Intermediate Hamiltonians for a harmonic trap with a Gaussian plug in two dimensions

In the continuum in two dimensions, H = −½∇² + V(r) (ħ = 1, unit mass), with V(r) = r²/2 + 20e^(−2r²). Bound the lowest level E with |m| = 1 and with |m| = 2, by splitting off a solvable harmonic Hamiltonian H₀ and projecting the rest on N functions. Errors, in brackets, are relative to the kinetic energy.

Bounds are rounded outwards (lower ones down, upper ones up). Errors come from the printed numbers.

Write H = H₀ + W with W > 0. By Cauchy–Schwarz, W ≥ Σ|i⟩(B⁻¹)ᵢⱼ⟨j| for any N functions, where Bᵢⱼ = ⟨i|1/W|j⟩. Bazley takes H₀'s lowest eigenstates, so the levels are bounded below by those of an N×N matrix, but capped at the first level of H₀ that is left out. Ritz's upper bound uses ⟨i|W|j⟩ in place of B⁻¹. Integrals and eigenvalues are enclosed in interval arithmetic, and errors are measured from the middle of a validated node count's interval. The tables give that matrix's lowest eigenvalue, the cap, and the resulting bounds.

For |m| = 1, 2.85745 < E < 2.85746, with a kinetic energy near 0.786, and the next level is between 5.13111 and 5.13112, with a kinetic energy near 1.78. The base potential 0.5r² − 0.25 leaves W = 0.25 + 20e^(−2r²). H₀'s levels begin 7/4, 3.75 and 5.75, and its first two reduced radial functions are r^(3/2) e^(−r²/2) and (1 − r²/2)r^(3/2) e^(−r²/2). In the first, ⟨1/W⟩ ≈ 1.589077, whose inverse 0.629296 replaces ⟨W⟩ = 89/36 ≈ 2.47222. For N = 2, with normalized functions, B ≈ [[1.589077, −1.292227], [−1.292227, 2.707755]] and B⁻¹ ≈ [[1.02840, 0.490785], [0.490785, 0.603528]].
N | matrix's lowest | cap | lower | Ritz | lower, next level
1 | 2.3793 | 3.75 | 2.379 (61%) | 4.23 (175%) | 3.75 (78%)
2 | 2.63799 | 5.75 | 2.637 (28%) | 2.901 (5.5%) | 4.49 (36%)
3 | 2.7880 | 7.75 | 2.788 (8.8%) | 2.8632 (0.73%) | 4.85 (16%)
4 | 2.8377 | 9.75 | 2.837 (2.6%) | 2.8600 (0.32%) | 5.043 (5.0%)
6 | 2.84983 | 55/4 | 2.8498 (0.97%) | 2.8596 (0.27%) | 5.117 (0.79%)

Lowering the base to 0.5r² − 3.2 makes W more nearly constant, but lowers the caps. In its lowest state, ⟨1/W⟩ ≈ 0.229072, whose inverse 4.36544 replaces ⟨W⟩ = 244/45 ≈ 5.42222. For N = 2, with normalized functions, B ≈ [[0.2290718, −0.06488103], [−0.06488103, 0.2494587]] and B⁻¹ ≈ [[4.71260, 1.22569], [1.22569, 4.32747]].
N | matrix's lowest | cap | lower | Ritz | lower, next level
1 | 3.1654 | 0.8 | 0.80 (262%) | 4.23 (175%) | 0.80 (243%)
2 | 2.85229 | 2.8 | 2.800 (7.3%) | 2.901 (5.5%) | 2.80 (131%)
3 | 2.85179 | 4.8 | 2.8517 (0.73%) | 2.8632 (0.73%) | 4.80 (19%)
4 | 2.85423 | 6.8 | 2.8542 (0.41%) | 2.8600 (0.32%) | 5.1237 (0.42%)
6 | 2.85458 | 10.8 | 2.8545 (0.38%) | 2.8596 (0.27%) | 5.1262 (0.28%)
The cap sets the lower bound on E at N = 1 and 2.
The lowered base gives the better lower bound on E at N = 2, 3, 4 and 6.

For |m| = 2, 3.399524 < E < 3.399525, with a kinetic energy near 1.25, and the next level is between 5.61646 and 5.61647, with a kinetic energy near 2.21. With the base 0.5r² − 0.25, H₀'s levels begin 2.75, 4.75 and 6.75, and its first two reduced radial functions are r^(5/2) e^(−r²/2) and (1 − r²/3)r^(5/2) e^(−r²/2). In the first, ⟨1/W⟩ ≈ 2.50282, whose inverse 0.399549 replaces ⟨W⟩ = 107/108 ≈ 0.990741. For N = 2, with normalized functions, B ≈ [[2.50282, −1.17342], [−1.17342, 2.80960]] and B⁻¹ ≈ [[0.496834, 0.207501], [0.207501, 0.442585]].
N | matrix's lowest | cap | lower | Ritz | lower, next level
1 | 3.1495 | 4.75 | 3.14 (21%) | 3.75 (28%) | 4.75 (39%)
2 | 3.225 | 6.75 | 3.22 (14%) | 3.461 (4.9%) | 5.21 (18%)
3 | 3.299 | 8.75 | 3.29 (8.8%) | 3.417 (1.4%) | 5.33 (13%)
4 | 3.3508 | 43/4 | 3.350 (4.0%) | 3.4043 (0.38%) | 5.45 (7.5%)
6 | 3.39189 | 59/4 | 3.3918 (0.62%) | 3.39984 (0.025%) | 5.581 (1.6%)

Lowering the base to 0.5r² − 3.2 makes W more nearly constant, but lowers the caps. In its lowest state, ⟨1/W⟩ ≈ 0.2749496, whose inverse 3.63703 replaces ⟨W⟩ = 532/135 ≈ 3.94074. For N = 2, with normalized functions, B ≈ [[0.274950, −0.0382580], [−0.0382580, 0.268736]] and B⁻¹ ≈ [[3.71053, 0.528241], [0.528241, 3.79633]].
N | matrix's lowest | cap | lower | Ritz | lower, next level
1 | 3.4370 | 1.8 | 1.80 (128%) | 3.75 (28%) | 1.80 (173%)
2 | 3.3844 | 3.8 | 3.384 (1.2%) | 3.461 (4.9%) | 3.80 (82%)
3 | 3.3876 | 5.8 | 3.387 (1.0%) | 3.417 (1.4%) | 5.596 (0.93%)
4 | 3.39364 | 7.8 | 3.3936 (0.47%) | 3.4043 (0.38%) | 5.598 (0.84%)
6 | 3.398644 | 11.8 | 3.39864 (0.071%) | 3.39984 (0.025%) | 5.6125 (0.18%)
The cap sets the lower bound on E at N = 1.
The lowered base gives the better lower bound on E at N = 2, 3, 4 and 6.